The spin of six strongly repelling electrons on a seven-site cluster with 12 bonds

The seven sites have one orbital each, and the 12 bonds are 1–2–3–4, 1–4, 1–5, 1–6, 1–7, 2–4, 2–5, 2–6, 2–7 and 3–5. The Hamiltonian is H = −t Σ hᵢⱼ + U Σ nᵢ↑nᵢ↓, where hᵢⱼ = Σσ (c†ᵢσ cⱼσ + h.c.) hops along a bond. Here t = −1, so energies are in units of |t|.

This finite Hubbard model holds six electrons, and E(S) is its lowest energy with total spin S. Which spin does the ground state have at large U, and from which U on can that be proved?

Each U that suffices for the proof is rounded up, as are bounds marked ≤, and any U up to which a trial state wins is rounded down. Ratios and percentages come from the printed numbers.

The one-electron levels are −2.43973, −1.60488, −0.61623, 0 (twice), 0.87602 and 3.78483. The fully polarized state fills the lowest six, for an energy of −3.7848 at any U. There is one hole, and the product of the matrix elements −t is positive around every loop, so Nagaoka's theorem puts that state among the lowest at U = ∞. Let T be the hopping, P project on states with no doubly occupied site, and Q = 1 − P. At U = ∞ only PTP is left.

S | multiplets in P | in Q | lowest of T | lowest of PTP
0 | 35 | 455 | −9.3217 | −3.2746
1 | 63 | 525 | −8.7055 | −3.5250
2 | 35 | 105 | −7.1006 | −3.6601
3 | 7 | 0 | −3.7848 | −3.7848

The septet wins at U = ∞, and since that state feels no repulsion, its energy E* ≈ −3.7848 is an upper bound at every U. For another spin, let γ be the height of PTP above E*, and κ the depth of T below E*, so that Q(H − E*)Q ≥ U − κ. With B = QTP, the Schur complement shows that this spin lies above E* once U > κ + ‖B(PTP − E*)⁻¹B†‖, and more crudely once U > κ + ‖B‖²/γ. For S = 2 the crude value is about 3.3158 + 18.55/0.1247. Keeping all of QHQ gives the exact U at which the spin passes E*. Each value is rounded up and verified (0.4 s in all), and covers every larger U.

S | κ | γ | ‖B‖² | U that suffices: crude | with the resolvent | with all of QHQ
0 | 5.5369 | 0.5102 | 24.87 | 54.3 | 28.4 | 21.4
1 | 4.9207 | 0.2598 | 24.19 | 98.1 | 33.7 | 27.3
2 | 3.3158 | 0.1247 | 18.55 | 153 | 35.7 | 30.9

So the ground state is a septet for every U ≥ 30.9. The crude test asks for 5.0 times that, and the resolvent for 1.16 times. Trial states show where full polarization fails. Moving the top electron to the lowest orbital with its spin reversed gains 3.3158, and costs U times the double occupancy Σ⟨nᵢ↑⟩⟨nᵢ↓⟩ = 0.6616×0.2394 + 0.7126×0.1183 + 0.5197×0.0438 + 2×0.7992×0.1826 + 2×0.7539×0.1166 ≈ 0.733. A Gutzwiller factor g on the doubly occupied amplitudes trades one for the other.

g | ⟨T⟩ − E* ≤ | double occupancy ≤ | beats E* for U <
1 | −3.3157 | 0.73318 | 4.52
0.7 | −3.1357 | 0.57383 | 5.46
0.5 | −2.6204 | 0.40722 | 6.43
0.3 | −1.4725 | 0.19828 | 7.42
0.2 | −0.6102 | 0.09903 | 6.16
0.1 | 0.3832 | 0.02675 | never

The best state with one reversed spin beats E* up to U = 30.8. The threshold for full polarization therefore lies between 30.8 and 30.9. The table's best Gutzwiller state gets to 24% of the latter. Uncertified values of E(S) − E*, for the spins that depend on U, are:

U | S = 0 | S = 1 | S = 2
1 | −4.146 | −3.824 | −2.624
2 | −3.034 | −2.914 | −2.030
5 | −1.382 | −1.301 | −0.916
10 | −0.547 | −0.468 | −0.297
20 | −0.035 | −0.091 | −0.069
50 | 0.291 | 0.117 | 0.048
100 | 0.400 | 0.188 | 0.086

Other electron numbers N < 7 go the same way.

N | E* | other S | κ | γ | ‖B‖² | U with the resolvent | with all of QHQ
2 | −4.1736 (S = 0) | 1 | −0.1290 | 0.1290 | 0.00 | 0 | 0
3 | −5.1904 (S = 1/2) | 3/2 | −0.5296 | 0.5296 | 0.00 | 0 | 0
4 | −4.9423 (S = 0) | 1 | 2.1583 | 0.0156 | 18.49 | 286 | 280
4 | the same | 2 | −0.2815 | 0.2815 | 0.00 | 0 | 0
5 | −4.7487 (S = 3/2) | 1/2 | 3.9568 | 0.1439 | 23.37 | 63.6 | 57.6
5 | the same | 5/2 | −0.0879 | 0.0879 | 0.00 | 0 | 0